Two-sided bounds on the detachment energies of MgH₃⁻

MgH₃⁻ is trigonal planar, in the yz plane with one bond along z. It has Mg–H = 1.80 Å. Ĥ is the Coulomb Hamiltonian of 6 electrons (10 more are frozen) in 7 orbitals: 3a₁′² 2e′⁴ of Hartree–Fock (RHF) in aug-cc-pVDZ, and the 4 virtual combinations closest to the ANO-RCC-MB space. Its rounded integrals define a finite-basis problem, not the continuum one. Energies are in eV, with totals counted from E(RHF) = −201.310 Eh. The Fock levels are 3a₁′ −6.42 (58% on H), 2e′ −4.31 (67% on H), 2a₂″ 7.18 (100% on Mg), 4a₁′ 13.63 (58% on Mg) and 3e′ 14.54 (67% on Mg). Percentages are uncertified weights of orbitals on sets of like atoms and, below, of vectors in excitations i → a of the RHF determinant (only the largest are listed).

ψ is the lowest of 152 ¹A₁ states (in C₂v). Bound the vertical detachment energies I₁ ≤ I₂ ≤ …, counted within each symmetry, to ²B₂ states of MgH₃ in the same orbitals, with trial spaces of up to n + 1 holes and n particles (1h, 2h1p, …) and sharp floors under higher levels. Bounds are rounded outwards. Widths are taken from the printed bounds; other table entries, intermediate steps and diagnostics use unrounded values.

As exceptions, the intervals for I + ε and comparisons between bounds come from the printed numbers. In the tables, the Ritz value θ₁ is an upper bound, and so is rounded up.

A converged Temple bound fixes ψ's energy at −0.9140. Counted from there, Ritz values θ_j are upper bounds on I_j. Let W be the Gram matrix of their residuals, with W₁₁ = σ₁². Let β_m be level m + 1, rounded down after an untimed diagonalization and proved by a Cholesky factorization, so that I_(m+1) ≥ β_m. If θ_m < β_m, the eigenvalues of the m×m matrix θ_j δ_jk − W_jk/√((β_m − θ_j)(β_m − θ_k)) are lower bounds on I₁ to I_m (Lehmann; Temple for m = 1).

²B₂ has 136 states, beginning with 90% 2e′ hole, 41% 2e′² → 4a₁′, 36% 2e′² → 3e′ and 27% 2e′² → 3e′, and β₁ = 11.23, β₂ = 12.63 and β₃ = 13.27. The bare 2e′ hole has θ = 4.312 + 0.914, and 50% of its variance is from 2h1p terms; its largest part is 16% 3a₁′ 2e′² → 4a₁′ 3e′. At 3h2p, θ₁ = 3.633, θ₂ = 11.607, W₁₁ = 2.358, W₂₂ = 8.019 and |W₁₂| = 0.8207. Temple gives I₁ ≥ 3.633 − 2.358/(11.23 − 3.633) ≈ 3.32. For m = 2 the diagonal is 3.633 − 2.358/8.997 = 3.37 and 11.607 − 8.019/1.023 = 3.77, and the coupling 0.8207/√(8.997×1.023) = 0.271, so I₁ ≥ 3.23 and I₂ ≥ 3.90.
space | size | ms | θ₁ | σ₁ | I₁ ≥ (m = 1) | I₁ ≥ (m = 2) | I₁ ≥ (m = 3) | I₂ without β₁
1h | 1 | 0.4 | 5.23 | 5.28 | 0.57 | – | – | –
2h1p | 14 | 0.5 | 4.26 | 3.94 | 2.02 | −194 | – | [2.40, 12.54]
3h2p | 55 | 0.7 | 3.64 | 1.54 | 3.32 | 3.23 | −10.31 | [3.90, 11.61]
4h3p | 105 | 1 | 3.575 | 0.645 | 3.520 | 3.528 | 3.531 | [10.78, 11.27]
5h4p | 131 | 1 | 3.5658 | 0.164 | 3.5622 | 3.5627 | 3.5629 | [11.2325, 11.2373]
At 2h1p, m = 2 is 89 times looser than Temple.

The best bounds, including those from β, compare with Koopmans' theorem (ε is the Fock level, as rounded) as follows, for the distinct tabulated levels enclosed to within 2 eV:
state | largest part | I | width/I | Koopmans' −ε | I + ε
1 ²B₂ | 90% 2e′ hole | [3.5629, 3.5658] | 0.081% | 4.31 | [−0.7471, −0.7442]
2 ²B₂ | 41% 2e′² → 4a₁′ | [11.2325, 11.2373] | 0.043% | – | –